Twelve s and d bosons between the U(5) and O(6) limits: the lowest L = 2 level

In the interacting boson model of a nucleus, twelve bosons occupy one s and five d states. With n_d the number of d bosons, d̃_m = (−1)^m d_(−m) and T_k = [d† × d̃] coupled to rank k,
H = 9 n_d − Q·Q + n_d², Q = d†s + s†d̃,
in units of the quadrupole strength. Bound E, the lowest energy with angular momentum L = 2.

After allowing for any numerical error, bounds are rounded outwards (lower ones down, upper ones up), and gaps come from the printed numbers. In the pair matrices, diagonal elements are rounded down, and the others away from zero.

Q is a generator of O(6), and Q·Q = σ(σ + 4) − τ(τ + 3) in the labels of O(6) and O(5). So at L = 2, H = f − σ(σ + 4), with f = 9 n_d + n_d² + τ(τ + 3), and E is at least the sum of the parts' minima. This L allows τ = 1, 2, 4, 5, 7, … with n_d = τ, τ + 2, …, and f is least at n_d = 1, τ = 1. With σ ≤ 12, E ≥ 14 − 192 ≥ −178.00. The two parts both conserve τ, and together are tridiagonal in n_d, since σ(σ + 4) = 12·16 − P†P with P = d̃·d̃ − s². At τ = 1 the diagonal is (−68, −66, −40, 10, 84, 182) and the off-diagonal −(√1540, √2592, √2772, √2080, √900), with no eigenvalue below −129.31. Next, τ = 2 has none below −118.36, τ = 4 none below −84.25 and τ = 5 none below −60.64, nor do the remaining τ. So E ≥ −129.31, which is sharp up to rounding, as these matrices are all of H.

H is also a sum over 66 pairs, once one-body terms are shared among 11 partners. On the pair states (s², d²) of spin 0, (sd, d²) of spin 2 and d² of spin 4, the pair Hamiltonian, rounded so that its lowest eigenvalues can only fall, is [−0.9091, −4.4722; −4.4722, 3.6363], [−1.6364, 0; 0, 3.6363] and 3.6363, with lowest eigenvalues ≥ −3.653, −1.6364 and 3.6363. So E ≥ 66·(−3.653) ≥ −241.10. Fixing ⟨L·L⟩ = 6 gives −155.21. That optimum is no state, since its unrounded moments give ⟨|d†s − s†d̃|²⟩ ≈ −107 and ⟨T₃·T₃⟩ ≈ −12.

Squares of one-body operators can't be negative, so they can be subtracted from H first, as can any multiple of L·L − 6, which vanishes in this sector. The best choice, rounded, is 0.61 (n_d − 3.3)² + 3.69 T₃·T₃ + 0.369 (L·L − 6). The pair matrices become [−0.9762, −4.4722; −4.4722, 16.3885], [−2.0639, 0; 0, −2.0615] and −2.0615, with lowest eigenvalues ≥ −2.0604, −2.0639 and −2.0615. So E ≥ 66·(−2.0639) ≥ −136.22. Unrounded, the bound is −136.09. Reoptimized, it falls to −138.70 without the squares in n_d and −143.83 without T₃·T₃, while any other one kind can be left out to these digits.

The lowest L = 2 states of the three symmetry limits, and diagonalization (339 states), give upper bounds. The relaxations' moments are uncertified.
source | bound on E | ⟨n_d⟩ | ⟨n_d²⟩ | ⟨Q·Q⟩
U(5) vibrator | ≤ −67.99 | 1.00 | 1.00 | 78.00
O(6) γ-soft rotor | ≤ −110.30 | 5.23 | 30.62 | 188.00
SU(3) rotor | ≤ −26.73 | 7.70 | 62.08 | 158.07
diagonalization | ≤ −129.30 | 3.34 | 13.72 | 173.08
with squares (30 ms) | ≥ −136.09 | 3.31 | 10.94 | 176.79
pairs and L·L (20 ms) | ≥ −155.21 | 2.48 | 29.81 | 207.38
So −129.31 ≤ E ≤ −129.30, with the lower bound from the tridiagonal matrices. Relative to the quadrupole energy 173.08, the gaps are 28% for the separate Casimirs, 15% for pairs with ⟨L·L⟩ fixed and 3.9% with squares. Those last two fix only the mean of L·L, and mixing 1/100 of the true L = 24 level into the L = 0 one meets that at the energy (1/100)·240.00 + (99/100)·(−136.47) ≈ −132.71, which no positivity condition could exclude.

Two lower bounds and the upper bound, for even L up to 8:
L | tridiagonal | with squares | E ≤
0 | −136.48 | −138.30 | −136.47
2 | −129.31 | −136.09 | −129.30
4 | −118.36 | −130.74 | −118.35
6 | −103.42 | −118.81 | −103.41
8 | −84.25 | −101.37 | −84.24
E(2) − E(0) lies between 7.16 and 7.18, and the ratio [E(4) − E(0)]/[E(2) − E(0)] between 2.52 and 2.54, which excludes a harmonic vibrator's 2 and a rigid rotor's 10/3.